Bounds on ground-state correlations in the attractive Hubbard model on a chain with triangles and four sites per cell at n = 3/8

Spin-½ electrons move on an infinite one-dimensional lattice with sites A, B, C and D in each cell. Each cell's bonds, with the far end's cell offset in brackets, are of three types:
  α: A–B, A–C, B–C
  β: A–D, B–D, C–D
  γ: D–D(1)
Coordination numbers are 3 for A, B and C, and 5 for D.

  H = −Σ_bonds t T_ij + Σ_sites U d_i,

with T_ij = Σ_σ (c†_iσ c_jσ + h.c.), n_i = n_i↑ + n_i↓ and d_i = n_i↑ n_i↓. Here t = 1 and U = −4. There are n = 3/8 electrons per site, or 3/2 per cell, and e is the ground-state energy per site. What can be proved about ⟨d(D0)⟩ and ⟨S(D0)·S(D1)⟩, with S_i the spin at i, and about other local means, in any ground state averaged over the translations and point symmetries of H? Sites are named by position, so B1 is site B of cell 1.

Bounds and proved ranges are rounded outwards (lower ends down, upper ends up). Percentages and ratios come from the printed numbers.

Averaging also over spin rotations changes none of the means bounded here. The state's expectation values (moments) have the given density, and obey four more kinds of constraint. Minimizing and maximizing a mean over all symmetric moments that do so is a semidefinite program, whose dual certifies the range.

Positivity: ⟨O†O⟩ ≥ 0 for every O on one bond, and for all linear combinations of the following. Operators are taken from windows: those of radius 0 to 2, counted in bonds, around the site D0 hold 1, 6 and 14 sites. The largest supplies c_i; b_i. That of radius 1 supplies S_i; {n_i, n_i²}; c_i c_i; c†_i c_j; c_i c_j; ñ_i c_j; S_i c_j; c†_i c_j c_j; S_i S_j; S_i c_l; ñ_i c_l; S_i b_j. Here a pair i, j is a bond; l is two bonds from i; ñ_i = n_i − 1; b_iσ = (2n_i,−σ − 1)c_iσ. Adjoints and all spin components are included. Positivity is also imposed for all O on the sites A0 B0 C0, A0 B0 D0, A0 D0 D1 and D0 D1 D2. These involve 611 moments and give e ≥ −1.4642.

Energy: a ground state lies below every trial state. Uncorrelated sites, filled at random so as to minimize just the on-site terms, have energy −0.75. A BCS state (on-site pair amplitudes up to 0.19) gives e ≤ −1.4004. Matrix-product states of bond dimension 16, 40 and 100 give e ≤ −1.4511, −1.4529 and −1.4531. So the moments' energy is held below −1.4531.

Stationarity: ⟨[H, O]⟩ = 0 for every number-conserving O. A search among O of low degree gave 24 independent equations with no new moments, raising the bound to −1.4634. Of five simple examples, the three most violated without stationarity follow. We write P_ij = c†_i↑ c†_i↓ c_j↓ c_j↑ + h.c., X_ij = Σ_σ (c†_iσ c_jσ + h.c.) n_i,−σ, Y_ij = Σ_σ (c†_iσ c_jσ + h.c.)(n_i,−σ − n_j,−σ)², S_ij = ½ c†_i σ c_j + h.c. (σ being the Pauli matrices) and R_kij = c†_k↑ c†_k↓ (c_i↓ c_j↑ + c_j↓ c_i↑) + h.c.
O = Σ_σ n_i,−σ c†_iσ c_jσ − h.c., with i = D0, j = A0, gives after merging equivalent terms
  4⟨d(D0)⟩ − ⟨n(A0) n(D0)⟩ + 4⟨S(A0)·S(D0)⟩ + 2⟨P(A0,D0)⟩ + 2⟨X(A0,D0)⟩ − 2⟨Y(A0,D0)⟩ − ⟨n(D0) T(A0,B0)⟩ + 4⟨S(D0)·S(A0,B0)⟩ + 2⟨R(D0,A0,B0)⟩ − ⟨n(D0) T(A0,D1)⟩ + 4⟨S(D0)·S(A0,D1)⟩ + 2⟨R(D0,A0,D1)⟩ = 0.
From the best trial state's unrounded means these terms are about 0.53280, −0.07557, −0.18512, 0.36592, 0.37668, −0.87542, −0.14873, −0.37024, 0.43186, −0.01174, −0.22516 and 0.18472, which cancel to five decimals. Without stationarity, the moments found at the lowest and highest ⟨d(D0)⟩ make it −0.29 and 0.36.
O = Σ_σ c†_iσ c_jσ − h.c., with i = D0, j = A0, gives after merging equivalent terms
  −2⟨n(A0)⟩ + 2⟨n(D0)⟩ − 2⟨T(A0,B0)⟩ + 2⟨T(A0,D0)⟩ + 4⟨X(A0,D0)⟩ − 4⟨X(D0,A0)⟩ − 2⟨T(A0,D1)⟩ = 0.
From the best trial state's unrounded means these terms are about −0.65, 1.06, −1.20, 1.45, 0.75, −1.03 and −0.38, which cancel to two decimals. Without stationarity, the moments found at the lowest and highest ⟨d(D0)⟩ make it −0.30 and 0.31.
O = Σ_σ n_i,−σ c†_iσ c_jσ − h.c., with i = D2, j = D1, gives after merging equivalent terms
  4⟨d(D1)⟩ + 3⟨X(D2,A1)⟩ − ⟨n(D1) n(D2)⟩ + 4⟨S(D1)·S(D2)⟩ + 2⟨P(D1,D2)⟩ − 2⟨Y(D1,D2)⟩ + ⟨X(D0,D2)⟩ − 1.5⟨n(D2) T(D1,A2)⟩ + 6⟨S(D2)·S(D1,A2)⟩ + 3⟨R(D2,D1,A2)⟩ − 0.5⟨n(D2) T(D1,D3)⟩ + 2⟨S(D2)·S(D1,D3)⟩ + ⟨R(D2,D1,D3)⟩ = 0.
From the best trial state's unrounded means these terms are about 0.533, 0.133, −0.230, −0.070, 0.184, −0.489, 0.009, −0.018, −0.338, 0.277, 0.017, −0.071 and 0.063, which cancel to three decimals. Without stationarity, the moments found at the lowest and highest ⟨d(D0)⟩ make it −0.14 and 0.24.

Stability: the state is a ground state of H − μN for some chemical potential μ, so ⟨O†[H − μN, O]⟩ ≥ 0. This is imposed for linear combinations of one-site operators from the window of radius 1. Since μ is unknown, they have to conserve N. For Hermitian O it is the sum rule ⟨[O, [H, O]]⟩ ≥ 0:
  O = d(D0) gives 3⟨X(D0,A0)⟩ + 2⟨X(D0,D1)⟩ ≥ 0;
  O = n(D0) gives 3⟨T(A0,D0)⟩ + 2⟨T(D0,D1)⟩ ≥ 0.

The table has the proved ranges as constraints are added, and then as some are weakened again.
constraints | ⟨d(D0)⟩ | ⟨S(D0)·S(D1)⟩ | seconds
single bonds and energy | 0.0000 to 0.5787 | −0.5611 to 0.0756 | 0.1
positivity and energy | 0.0750 to 0.2236 | −0.0531 to −0.0002 | 11
+ stationarity | 0.1226 to 0.1589 | −0.0414 to −0.0052 | 10
+ stability | 0.1226 to 0.1589 | −0.0414 to −0.0052 | 10
all four, with the mean-field ceiling −1.4004 | 0.0707 to 0.2069 | −0.0756 to 0.0191 | 6
no energy ceiling | 0.0000 to 0.4584 | −0.3513 to 0.2023 | 7
no energy ceiling and no stability | 0.0000 to 0.5025 | −0.4051 to 0.2169 | 7
For ⟨d(D0)⟩, stationarity narrows the range by 76%. With no ceiling it is 13 times as wide, and there stability cuts 8.8% of the range. For ⟨S(D0)·S(D1)⟩, stationarity narrows the range by 32%. With no ceiling it is 15 times as wide, and there stability cuts 11% of the range.

With all constraints, the proved ranges are these, beside uncertified values.
mean | bonds apart | proved range | best trial state | mean field
⟨n(D0)⟩ | 0 | 0.498 to 0.599 | 0.528 | 0.538
⟨n(A0)⟩ | 0 | 0.300 to 0.334 | 0.324 | 0.321
⟨d(D0)⟩ | 0 | 0.1226 to 0.1589 | 0.1332 | 0.1067
⟨d(A0)⟩ | 0 | 0.059 to 0.078 | 0.072 | 0.053
⟨T(D0,D1)⟩ | 1 | 0.378 to 0.607 | 0.449 | 0.471
⟨T(A0,D0)⟩ | 1 | 0.694 to 0.759 | 0.724 | 0.744
⟨T(A0,B0)⟩ | 1 | 0.553 to 0.614 | 0.598 | 0.610
⟨S(D0)·S(D1)⟩ | 1 | −0.0414 to −0.0052 | −0.0176 | −0.0214
⟨S(A0)·S(D0)⟩ | 1 | −0.0496 to −0.0421 | −0.0463 | −0.0596
⟨S(A0)·S(B0)⟩ | 1 | −0.0398 to −0.0310 | −0.0370 | −0.0442
⟨S(A0)·S(D1)⟩ | 2 | −0.015 to 0.004 | −0.003 | −0.003
⟨S(D0)·S(D2)⟩ | 2 | −0.068 to 0.040 | −0.001 | −0.001
⟨n(A0) n(D0)⟩ | 1 | 0.062 to 0.092 | 0.076 | 0.114
⟨n(D0) n(D1)⟩ | 1 | 0.115 to 0.379 | 0.230 | 0.263
⟨n(A0) n(B0)⟩ | 1 | 0.041 to 0.066 | 0.049 | 0.069
⟨n(D0) n(D2)⟩ | 2 | 0.020 to 0.635 | 0.278 | 0.289

The sign of the spin correlation is antiferromagnetic for ⟨S(D0)·S(D1)⟩, ⟨S(A0)·S(D0)⟩ and ⟨S(A0)·S(B0)⟩, and left open for ⟨S(A0)·S(D1)⟩ and ⟨S(D0)·S(D2)⟩. The ranges prove, for instance, ⟨n(D0)⟩ > ⟨n(A0)⟩, ⟨d(D0)⟩ > ⟨d(A0)⟩, ⟨T(A0,D0)⟩ > ⟨T(D0,D1)⟩ and ⟨T(A0,D0)⟩ > ⟨T(A0,B0)⟩. They exclude the mean-field value of ⟨d(D0)⟩, ⟨d(A0)⟩, ⟨S(A0)·S(D0)⟩, ⟨S(A0)·S(B0)⟩, ⟨n(A0) n(D0)⟩ and ⟨n(A0) n(B0)⟩. The energy itself is known to 1.5% of the 0.7031 gained over the uncorrelated sites: −1.4634 ≤ e ≤ −1.4531.